Bottom of the lowest band, from local energies, in a hexagonal lattice with space group P6/mmm

A particle in the infinite continuum has H = −∇² + V, where

V = −2 C₁
C₁ = [cos x + cos y + cos(x − y)] cos z

The coordinates are the phases bᵢ·r of the cell's reciprocal basis, so ∇² = ∂x² + ∂x∂y + ∂y² + 0.25∂z², with energies in units of ħ²b₁²/2m. Reciprocal vectors G = (h, j, l) have integer entries, and |G|² = h² + hj + j² + 0.25l². Bound the least energy E₀, which is measured from V's mean.

Bounds are rounded outwards (lower ones down, upper ones up). Percentages come from the printed numbers.

Term by term, V ≥ v = −(2×3) = −6. To improve on E₀ ≥ −6, write H = (∇ + ∇S)†·(∇ + ∇S) + ε, with S real and periodic. Here ε = V + ∇²S − |∇S|² is the local energy of exp(−S). The first term is nonnegative and annihilates exp(−S), so min ε ≤ E₀ ≤ max ε (Barta).

Build S from C₁. Each symmetrized wave C below has −∇²C = tC, so its coefficient in ∇Cᵢ·∇Cⱼ is that in CᵢCⱼ times (tᵢ + tⱼ − t)/2.

wave | t | size at most
C₁ | 1.25 | 3
C₂ = cos x + cos y + cos(x − y) | 1 | 3
C₃ = cos 2z | 1 | 1
C₄ = [cos x + cos y + cos(x − y)] cos 2z | 2 | 3
C₅ = cos(2x − y) + cos(x − 2y) + cos(x + y) | 3 | 3
C₆ = cos 2x + cos 2y + cos(2x − 2y) | 4 | 3
C₇ = [cos(2x − y) + cos(x − 2y) + cos(x + y)] cos 2z | 4 | 3
C₈ = [cos 2x + cos 2y + cos(2x − 2y)] cos 2z | 5 | 3

C₁² = 3/4 + (1/2) C₂ + (3/4) C₃ + (1/2) C₄ + (1/2) C₅ + (1/4) C₆ + (1/2) C₇ + (1/4) C₈, so |∇C₁|² = 15/16 + (3/8) C₂ + (9/16) C₃ + (1/8) C₄ − (1/8) C₅ − (3/16) C₆ − (3/8) C₇ − (5/16) C₈

For S = s₁C₁, ε has mean −0.9375 s₁², and its terms include C₁ times −2 − 1.25 s₁.

The coefficient −1.6 would make ∇²S cancel V. Tuned for a term-by-term estimate, S = −0.31 C₁ gives
ε = −0.09009375 − 1.6125 C₁ − 0.0360375 C₂ − 0.05405625 C₃ − 0.0120125 C₄ + 0.0120125 C₅ + 0.01801875 C₆ + 0.0360375 C₇ + 0.03003125 C₈.
The waves add up to at most 5.325 in size, so E₀ ≥ −5.42.

Tuned for the true minimum, S = −0.75 C₁ gives
ε = −0.52734375 − 1.0625 C₁ − 0.2109375 C₂ − 0.31640625 C₃ − 0.0703125 C₄ + 0.0703125 C₅ + 0.10546875 C₆ + 0.2109375 C₇ + 0.17578125 C₈.
Subdivision proves −3.43 ≤ ε ≤ 3.2 everywhere.

Since min ε is concave in S, it can be maximized numerically, and then proved by subdivision. The listed waves join S in order of their terms' sizes in the last ε above. The shortfall is measured from the upper end of −2.9313 ≤ E₀ ≤ −2.9312, which Ritz's method and a Schur complement give in 903 fully symmetric functions (the ground state is positive, so it has that symmetry).

waves in S | rounded coefficient of C₁ | E₀ ≥ | relative shortfall | time
C₁ | −0.75 | −3.422 | 17% | 54 ms
+ C₂, C₇ | −1.0 | −3.230 | 10% | 0.8 s
+ C₃, C₆, C₈ | −0.99 | −3.032 | 3.4% | 0.4 s
+ C₄, C₅ | −1.1 | −3.020 | 3.0% | 0.5 s

Add one wave to C₁ and optimize again, for six of the seven others. C₂ with a rounded coefficient of 0.19 gives E₀ ≥ −3.320 (removing 21% of the shortfall), C₃ with −0.20 gives −3.230 (39%), C₄ with −0.070 gives −3.308 (23%), C₆ with 0.036 gives −3.250 (35%), C₇ with 0.082 gives −3.263 (32%) and C₈ with 0.044 gives −3.250 (35%).

Second-order perturbation theory gives −2²×(3/4)/1.25 ≈ −2.400, which is provably too high, by about 18% of |E₀|.